Beyond T2 with three-electron density matrices: nitrosamine (H₂NNO) with N1–N2 at 1.6 Å, (8e, 7o)

The model geometry is planar Cs, with these bond lengths in Å: N1–N2 1.32; N2–O 1.20; N1–H1 1.02; N1–H2 1.01. Angles: O–N2–N1 115°, H1–N1–N2 120°, H2–N1–N2 118°. Dihedral: H1–N1–N2–O 0°. From there N1–N2 is set to 1.6 Å, the pieces moving rigidly. H is the Coulomb Hamiltonian of 8 electrons in the 7 natural orbitals of a ¹A′ CASSCF/cc-pVDZ solution, with 8 inner orbitals (8 a′) kept full. This finite model is defined by its integrals in double precision, and its lower bounds say nothing about the continuum.

Orbitals (Cs labels; main atomic weights):
1 (a″): N1 2pπ
2 (a′): σ(N2–O); O 2p 55%, N2 2p 40%
3 (a′): σ(N1–N2); N2 2p 43%, N1 2p 43%
4 (a″): π(N2–O); O 2p 62%, N2 2p 33%
5 (a″): π*(N1–N2, N2–O); N2 2p 54%, O 2p 36%
6 (a′): σ*(N1–N2); N2 2p 41%, N1 2p 31%
7 (a′): σ*(N2–O); N2 2p 40%, O 2p 30%

The determinant Φ with occupations |2222000⟩ lies at −184.7969 hartree. E is H's lowest singlet eigenvalue, in millihartree (mEh) from there, and −E will be called the correlation energy. How much of the gap that the two-electron conditions leave do the four three-electron conditions close, and which of them matter?

Energy bounds are rounded outwards (lower ones down, upper ones up). The gaps and percentages that follow come from the printed numbers, except the last sentence's shares, which are rounded to add up to 100%.

⟨H⟩ is linear in the one- and two-electron density matrices (the moments), so its minimum under conditions that every state obeys is a lower bound, here certified in interval arithmetic. The minimizing moments are called the optimum. With annihilators a, occupations n = a†a and their total N, ⟨B†B⟩ ≥ 0 for any linear combination B of monomials aa (D), a†a† (Q) or a†a (G). For aaa (T1) or a†aa (T2), the three-electron terms cancel in ⟨B†B + BB†⟩ ≥ 0. The moments are spin-invariant, and obey the sum rules ⟨X(N − 8)⟩ = ⟨XS_z⟩ = 0 for X = 1 or a†a.

Full CI (254 ¹A′ functions) gives a state Ψ with the leading weights |2222000⟩ 0.912, |2220200⟩ 0.030, |2202020⟩ 0.019, |2121101⟩ 0.012, |1212110⟩ 0.012, |2022002⟩ 0.0045. Ψ proves E ≤ −140.5593 and is numerically exact, so a lower bound's gap to that is its own slack. With two-electron moments alone:
conditions | E ≥ | gap | gap over −E | seconds
DQG | −148.93 | 8.3707 | 6.0% | 0.2
DQG+T1 | −144.06 | 3.5007 | 2.5% | 0.4
DQG+T1+T2 | −141.227 | 0.6677 | 0.48% | 2.2

T1 and T2 each ask only that a sum of two squares be positive. With three-electron moments as further unknowns, each square can be held positive alone: ⟨B†B⟩ ≥ 0 for B of type aaa (D3) and a†a†a† (Q3), which add up to T1, and a†aa (E3) and a†a†a (F3), which add up to T2. The sum rules, now also with X = a†a†aa, tie the 56 electron triples to the 28 pairs. The unknowns grow from 353 to 3,871, and the new conditions are matrices of these sizes, by spatial symmetry.
operators | a′ | a″
D3, Q3, spin 1/2 | 56 | 56
D3, Q3, spin 3/2 | 16 | 19
E3, F3, spin 1/2 | 172 | 171
E3, F3, spin 3/2 | 72 | 75

Each line below adds some of them to DQG+T1+T2. An eigenvalue is the least value of a condition's mean square over B with coefficients of norm 1, and the last column has those below −10⁻⁵ of the conditions left out, at the optimum found. That optimum is uncertified. Its three-electron moments do not enter ⟨H⟩ and need not be unique, so one violated inequality can sometimes be mended at no cost, even where the whole condition cannot.
added | E ≥ | gap over −E | share of the DQG+T1+T2 gap closed | seconds | eigenvalues
D3 and Q3 | −141.227 | 0.48% | 0% | 44 | E3 −0.0048, F3 −0.0065
E3 | −140.781 | 0.16% | 67% | 51 | Q3 −0.0016, F3 −0.0022
F3 | −140.6239 | 0.046% | 90% | 58 | D3 −0.00043, Q3 −0.00001, E3 −0.00069
E3 and F3 | −140.5793 | 0.014% | 97% | 69 | Q3 −0.00002
all four | −140.5770 | 0.013% | 97% | 73 | –

With D3 and Q3, the optimum violates F3, for example on orbitals 1 [N1 2pπ], 4 [π(N2–O)], 5 [π*(N1–N2, N2–O)] and 7 [σ*(N2–O)]. Take B₁ = a†₄↑a†₄↓a₇↓ and B₂ = a†₁↑a†₅↓a₇↓.
rounded mean of | Ψ | optimum
B₁†B₁ = (1−n₄↑)(1−n₄↓)n₇↓ = n₇↓ − n₄↑n₇↓ − n₄↓n₇↓ + n₄↑n₄↓n₇↓ | 0.00091 | 0.00067
B₂†B₂ = (1−n₁↑)(1−n₅↓)n₇↓ | 0.00016 | 0.00008
B₁†B₂ = n₇↓a†₁↑a†₅↓a₄↓a₄↑ | 0.00007 | 0.00040
In the last column the cross term's size exceeds the Cauchy–Schwarz limit √(0.00067×0.00008) = 0.00023. For B = B₁ − 2B₂, ⟨B†B⟩ = 0.00067 + 4×0.00008 − 4×0.00040 = −0.00061, against 0.00127 in Ψ. T2 lets this pass, because the optimum's ⟨BB†⟩ is about 1.1, which makes up for it. Imposing this 2×2 block alone gains next to nothing.

With E3, the optimum violates F3, for example on orbitals 1 [N1 2pπ], 2 [σ(N2–O)], 3 [σ(N1–N2)], 4 [π(N2–O)], 5 [π*(N1–N2, N2–O)], 6 [σ*(N1–N2)] and 7 [σ*(N2–O)]. Take B₁ = a†₅↑a†₇↑a₃↓, B₂ = a†₅↑a†₆↑a₂↓, B₃ = a†₁↑a†₃↑a₂↓ and B₄ = a†₂↑a†₄↑a₃↓.
rounded mean of | Ψ | optimum
B₁†B₁ = n₃↓(1−n₅↑)(1−n₇↑) = n₃↓ − n₃↓n₅↑ − n₃↓n₇↑ + n₃↓n₅↑n₇↑ | 0.91951 | 0.91919
B₂†B₂ = n₂↓(1−n₅↑)(1−n₆↑) | 0.91944 | 0.91915
B₃†B₃ = (1−n₁↑)n₂↓(1−n₃↑) | 0.00289 | 0.00296
B₄†B₄ = (1−n₂↑)n₃↓(1−n₄↑) | 0.00268 | 0.00280
B₁†B₂ = −(1−n₅↑)a†₃↓a†₆↑a₇↑a₂↓ | −0.00005 | −0.00004
B₁†B₃ = a†₃↓a₇↑a₅↑a†₁↑a†₃↑a₂↓ = a†₁↑a†₃↑a†₃↓a₇↑a₅↑a₂↓ | −0.00001 | 0.00011
B₁†B₄ = n₃↓a†₂↑a†₄↑a₇↑a₅↑ | 0.04200 | 0.04220
B₂†B₃ = n₂↓a†₁↑a†₃↑a₆↑a₅↑ | −0.04539 | −0.04569
B₂†B₄ = a†₂↓a₆↑a₅↑a†₂↑a†₄↑a₃↓ = −a†₂↑a†₂↓a†₄↑a₆↑a₅↑a₃↓ | 0.00005 | −0.00032
B₃†B₄ = a†₂↓a₃↑a₁↑a†₂↑a†₄↑a₃↓ = −a†₂↑a†₂↓a†₄↑a₃↓a₃↑a₁↑ | 0.00003 | −0.00132
For B = B₁ − B₂ − 17B₃ − 16B₄, the last column gives ⟨B†B⟩ = 0.91919 + 0.91915 + 289×0.00296 + 256×0.00280 + 2×0.00004 − 34×0.00011 − 32×0.04220 − 34×0.04569 − 32×0.00032 − 544×0.00132 = −0.22526, against 0.49134 in Ψ. T2 lets this pass, because the optimum's ⟨BB†⟩ is about 11, which makes up for it. Imposing this 4×4 block alone gains next to nothing.

The optima can be compared with Ψ. In this selection, n with no arrow counts both spins, and S is an orbital's spin.
rounded mean of | Ψ | all four | DQG+T1+T2 | DQG
n₁ | 1.983 | 1.982 | 1.981 | 1.977
n₂ | 1.973 | 1.973 | 1.972 | 1.969
n₃ | 1.942 | 1.942 | 1.942 | 1.937
n₄ | 1.921 | 1.921 | 1.921 | 1.914
n₅ | 0.095 | 0.095 | 0.096 | 0.108
n₆ | 0.060 | 0.060 | 0.060 | 0.066
n₇ | 0.027 | 0.027 | 0.027 | 0.029
a†₅↑a†₅↓a₄↓a₄↑ | −0.172 | −0.172 | −0.172 | −0.180
a†₆↑a†₆↓a₃↓a₃↑ | −0.139 | −0.139 | −0.139 | −0.145
a†₇↑a†₇↓a₂↓a₂↑ | −0.071 | −0.071 | −0.072 | −0.078
S₃·S₆ | −0.009 | −0.009 | −0.009 | −0.010
S₁·S₅ | −0.009 | −0.009 | −0.009 | −0.011

So −140.5770 ≤ E ≤ −140.5593. The three-electron conditions divide the gap by about 0.6677/0.0177 = 38, for 33 times the run time. What is left is the sum of the certificate's squares in Ψ. In the one found, before rounding, F3 holds 58%, E3 holds 37% and Q3 holds 5%.